Ground state of 22 particles with the inverse-cube repulsion 1/r³ on an open cylinder

22 identical classical particles lie on the cylinder ρ = 1, 0 ≤ z ≤ 1 (ρ is the distance from the z axis). Each of the 231 pairs adds v = 1/r³, with r the straight-line distance. Enclose the lowest energy E₀ over all configurations.

Bounds are rounded outwards (lower ones down, upper ones up). Gaps come from the printed bounds.

The tangent in r² at r = 1.62 gives v ≥ 0.58802 − 0.13444r² (rounded outwards). All points lie in a ball of squared radius 1.25, so Σ_pairs r² ≤ 605, and E₀ ≥ 54. A regular 22-gon at ρ = 1 has the distances 0.285, 0.563, 0.831, 1.081, 1.31, 1.511, 1.683, 1.819, 1.919, 1.98, 2. Unrounded, they give v = 43.37, 5.590, 1.744, 0.7910, 0.4451, 0.2896, 0.2100, 0.1661, 0.1415, 0.1289, 0.1250, so E₀ ≤ 1165.

The best of 600 numerical descents (point group C2v), with its particles grouped by place on the meridian, and with distances and energies from the unrounded positions:
particles | ρ | z | azimuths φ (°) | nearest r | Σv within
9 | 1 | 0 | 0 37 81 117 153 198 234 279 316 | 0.62 to 0.63 | 36.850
4 | 1 | 0.5 | 59 175 257 338 | 0.63 | 1.823
9 | 1 | 1 | 0 37 81 117 153 198 234 279 316 | 0.62 to 0.63 | 36.850
Pairs between rows add 41.241 (1 with 2), 27.256 (1 with 3), 41.241 (2 with 3). The total, verified and rounded up, gives E₀ ≤ 185.27.

Let K(x, x′) = Σ_m K_m(s, s′) cos m(φ − φ′), s being the place on the meridian. If each K_m is a positive semidefinite form in a few functions of s, then Σ_ij K, with i = j included, is a sum of squares. Subtracting it and sharing the one-body terms among the pairs gives E₀ ≥ 231 min [v − 2K(x, x′) + W(x) + W(x′)] with W = −K(x, x)/21. With functions adapted to the trial configuration above, a semidefinite program picks K at sampled positions, and the minimum is then bounded rigorously on small cells that cover all positions. Its dual, the relaxed optimum, is a pair distribution that no configuration need have. The table gives its (uncertified) particle count and mean z in zones cut midway between the rows above. Gaps are relative to 22a|v′(a)| = 265, with a = 0.629 the median nearest distance.
functions for m = 0, 1, … | relaxed optimum | lower bound | gap | seconds
3 2 2 1 | 10.99 at ≈0, 0.05 at 0.5, 10.96 at 1 | 102.3 | 31% | 4.5
4 3 3 2 2 1 | 10.49 at 0.02, 1.07 at 0.5, 10.44 at 0.98 | 142.3 | 16% | 5.3
5 4 4 4 3 3 2 2 1 | 10.02 at 0.03, 2.01 at 0.5, 9.97 at 0.97 | 176.81 | 3.2% | 6.6
7 6 5 5 5 5 4 4 4 3 3 2 1 | 8.88 at ≈0, 4.23 at 0.5, 8.89 at 1 | 183.94 | 0.50% | 8.7
9 7 7 7 7 7 7 6 6 6 5 5 5 4 4 3 2 | 8.89 at ≈0, 4.22 at 0.5, 8.89 at 1 | 184.23 | 0.39% | 19

A harmonic costs nothing on a thin ring where its own sum vanishes. On the trial's first row of 9, the unrounded angles give Σ_ij cos m(φ − φ′) = 0.02, 0.02, 0.06, 0.77, 0.74, 0.21, 0.27, 1.22, 70.25, 1.24, 0.55, 0.75, 10.65, 2.71 for m = 1 to 14. Of the best kernel's gap of 1.04 (with shares from unrounded values), 29% is the trial's Σ_ij K, led by m = 4 (10%), m = 1 (4%), m = 3 (4%) and m = 2 (4%). Passing from sampled positions to whole cells loses 13%, and the rest is pairs above the minimum.

The number n of particles with 0.25 < z < 0.75 is 4 in the trial and 4.22 in the best kernel's relaxed optimum. Once n is fixed, pairs with two, one or no particles there can have separate minima. For n = 4 a new kernel gives 6 × 0.66833 + 72 × 0.80349 + 153 × 0.80077 ≥ 184.37. One more kernel is made for n = 0 to 3 together and one for n = 5 to 22 together (43 s in all), and each n takes the best bound from any kernel, the earlier ones included:
n | E, at least
0 to 1 | 187.52
2 | 186.41
3 | 185.20
4 | 184.37
5 | 184.73
6 | 185.74
7 to 22 | 186.83
Bounds above 185.27 rule out all but n = 3 to 5 for a ground state. In all, 184.37 ≤ E₀ ≤ 185.27, a gap of 0.34% against the tangent's 50%.